Five protons and five neutrons in the 0f7/2 shell with a Gaussian force: bounds on the lowest I = 6, T = 0 level

Five protons and five neutrons occupy one j = 7/2 orbit, a finite basis of 16 states, as in the simplest model of ⁵⁰Mn on a ⁴⁰Ca core. In MeV,
H = −2 n₀ − 0.94 n₁ − 0.41 n₂ − 0.53 n₃ − 0.21 n₄ − 0.59 n₅ − 0.11 n₆ − 1.25 n₇,
where n_J counts the pairs of angular momentum J = 0, …, 7 (isospin 1 for even J, 0 for odd). The pair energies come, scaled and rounded, from an attraction ∝ exp(−r²/μ²) in even partial waves, and a repulsion half as strong in odd ones, with μ = 0.5 in units of the oscillator length. Bound E, the lowest of the nine levels with total spin I = 6 and isospin T = 0.

Bounds are rounded outwards (lower ones down, upper ones up), and the certificate's collected terms down. Gaps and percentages come from the printed numbers.

⟨H⟩ depends only on the mean n_J ≥ 0, so minimizing it under any conditions that every state obeys bounds E from below. There are 10·9/2 = 45 pairs, so E ≥ 45·(−2) = −90. Written as a sum over pairs, T² fixes Y = n₀ + n₂ + n₄ + n₆ at T(T + 1)/2 + 3·10·8/8 = 30. Likewise I² fixes X = 2 n₁ + 6 n₂ + 12 n₃ + 20 n₄ + 30 n₅ + 42 n₆ + 56 n₇ at I(I + 1) + 10·8·j(j + 1) = 42 + 1260 = 1302. These sum rules give −57.96, at n₀ = 19, n₆ = 11 and n₇ = 15.

The square of the rank-k multipole operator (k = 2, …, 7) can't be negative. Recoupled into pairs, it is G_k = 10 + 2 Σ R_k(J) n_J ≥ 0, with R_k(J) = −8(−1)^J{7/2 7/2 J; 7/2 7/2 k} (a 6j symbol). The isovector one (k ≥ 1) is G′_k = 30 + 2 (Σ_(J even) − 3 Σ_(J odd)) R_k(J) n_J ≥ 0. The six holes form pairs too. In a channel of w = 2J + 1 (singlet) or 3(2J + 1) (triplet) states, reordering the operators counts h_J = n_J + w(1 − 2·10/16) ≥ 0 of them, so n₀ ≥ 3/4, n₁ ≥ 3/4, n₂ ≥ 15/4, n₃ ≥ 7/4, n₄ ≥ 27/4, n₅ ≥ 11/4, n₆ ≥ 39/4 and n₇ ≥ 15/4. The SO(5) quasi-spin Casimir gives n₀ = [(10 − v)(12 − v)/4 + t(t + 1)]/8 at seniority v and reduced isospin t. State counting allows (v, t) = (4, 1) and (6, 0), with n₀ = 7/4 and 3/4, so n₀ ≤ 7/4.

Of these 22 inequalities the minimum violates 13. Each step imposes the violated one that raises the bound most. Only the closest runners-up are named, and bounds come from the unrounded minima.
1. Imposing n₀ ≤ 7/4 gives E ≥ −31.40, at n₀ = 7/4, n₂ = 161/8, n₆ = 65/8 and n₇ = 15. In its place, G₇ (which was −28) would give −39.32, G₅ (which was −30) would give −43.70 and G′₃ (which was −38) would give −43.79.
2. G′₁ = 30 − (126 n₀ − 354 n₁ + 102 n₂ − 234 n₃ + 46 n₄ − 18 n₅ − 42 n₆ + 294 n₇)/63 is −212/3 there. Imposing G′₁ ≥ 0 gives E ≥ −27.48, at n₀ = 7/4, n₁ = 371/72, n₂ = 595/48, n₆ = 761/48 and n₇ = 709/72. In its place, G₇ (which was −12) would give −28.88, n₅ ≥ 11/4 would give −28.99 and n₃ ≥ 7/4 would give −29.50.
3. G′₇ = 30 − (12870 n₀ + 30030 n₁ + 6006 n₂ + 8190 n₃ + 910 n₄ + 630 n₅ + 30 n₆ + 6 n₇)/6435 is −9.20 there. Imposing G′₇ ≥ 0 gives E ≥ −25.78, at n₀ = 7/4, n₁ ≈ 2.19, n₂ = 595/48, n₃ ≈ 3.64, n₆ = 761/48 and n₇ ≈ 9.17. In its place, n₅ ≥ 11/4 would give −26.08.
4. Imposing n₅ ≥ 11/4 gives E ≥ −25.47, at n₀ = 7/4, n₁ ≈ 2.77, n₂ = 595/48, n₃ ≈ 1.30, n₅ = 11/4, n₆ = 761/48 and n₇ ≈ 8.18. In its place, G′₂ (which was −2.9) would give −25.69.
5. Imposing n₃ ≥ 7/4 gives E ≥ −25.26, at n₀ = 7/4, n₁ = 173/72, n₂ = 595/48, n₃ = 7/4, n₅ = 11/4, n₆ = 761/48 and n₇ = 583/72. In its place, G₃ (which was −10) would give −25.31.
6. G₃ = 10 − (462 n₀ + 286 n₁ + 22 n₂ − 186 n₃ − 202 n₄ + 6 n₅ + 238 n₆ − 98 n₇)/231 is −9.22 there. Imposing G₃ ≥ 0 gives E ≥ −24.69, at n₀ = 7/4, n₁ = 173/72, n₂ ≈ 8.171, n₃ = 7/4, n₄ ≈ 6.913, n₅ = 11/4, n₆ ≈ 13.166 and n₇ = 583/72. In its place, n₄ ≥ 27/4 would give −24.70.
Now all 22 hold, and G′₇ is no longer tight. For a certificate, subtract the conditions with rounded multipliers, collect terms, and give all 45 pairs the lowest coefficient:
H ≥ H − 1.4112 (7/4 − n₀) − 0.069384 G′₁ − 0.48886 h₅ − 0.35894 h₃ − 0.0625 G₃ − 0.93858 (Y − 30) − 0.0055513 (X − 1302)
≥ 32.1815 − 1.2637 n₀ − 1.2636 n₁ − 1.2636 n₂ − 1.2636 n₃ − 1.2636 n₄ − 1.2636 n₅ − 1.2636 n₆ − 1.2636 n₇
≥ 32.1815 − 45·1.2637 ≥ −24.69.
Leaving out one group at a time, the linear program falls to −26.83 without seniority, to −25.41 without the G′_k, to −24.81 without the hole pairs and to −24.70 without the odd-rank G_k, and can spare the even-rank G_k.

Trial states in this sector bound E from above. One of greatest G₂, with n_J ≈ 1.64, 1.50, 6.95, 2.73, 8.50, 3.49, 12.91, 7.28, gives E ≤ −23.34. The best I = 6, T = 0 vector in 124 determinants (60 ms), with n_J ≈ 1.71, 1.46, 6.87, 2.73, 8.50, 3.58, 12.92, 7.24, gives E ≤ −23.41. The best vector's excess of 1.28 MeV over −24.69 comes from the certificate's terms (multiplier times value in the unrounded state), led by 0.48886·0.830 for h₅ (32%), 0.35894·0.978 for h₃ (27%), 0.069384·3.42 for G′₁ (19%), 0.0625·3.42 for G₃ (17%) and 1.4112·0.0403 for (7/4 − n₀) (4%). The other 1% is rounding and smaller terms.

For O of the form a†a†a† (T1) or a†a†a (T2), the three-body terms of O†O + OO† ≥ 0 cancel, which leaves 37 matrix conditions on the n_J, of size ≤ 8. Step 6 violates 16, above all T2 at rank 1/2 and isospin 1/2. That one implies −105 n₀ − 101 n₁ − 5 n₂ + 135 n₃ + 115 n₄ − 20 n₅ − 77 n₆ + 40 n₇ ≥ 0, where step 6 has −181, and this cut alone gives −24.58. With all 37, a minimum (uncertified) has n_J ≈ 1.75, 1.91, 7.11, 2.31, 7.96, 3.41, 13.18, 7.37.
conditions | E ≥ | gap | time
sum rules | −57.96 | 1515% | <1 ms
linear program | −24.69 | 56% | 2 ms
+ T1 | −24.48 | 47% | 20 ms
+ T2 | −23.78 | 16% | 40 ms
Gaps to the upper bound are shares of the 2.28 MeV of binding below −21.13, the mean energy of all T = 0 states. So −23.78 ≤ E ≤ −23.41 MeV, with the lower bound from the T2 row, whose own certificate isn't printed.

For 10 nucleons and I = 6, each isospin has its own value of Y, and so its own two lower bounds and upper bound:
T | levels | linear program | + T1, T2 | E ≤
0 | 9 | −24.69 | −23.78 | −23.41
1 | 16 | −24.81 | −24.13 | −23.25
2 | 4 | −22.19 | −21.67 | −20.96
3 | 1 | −17.33 | −17.28 | −17.26
The best trial state has T = 0, but these figures don't exclude T = 1 as the lowest.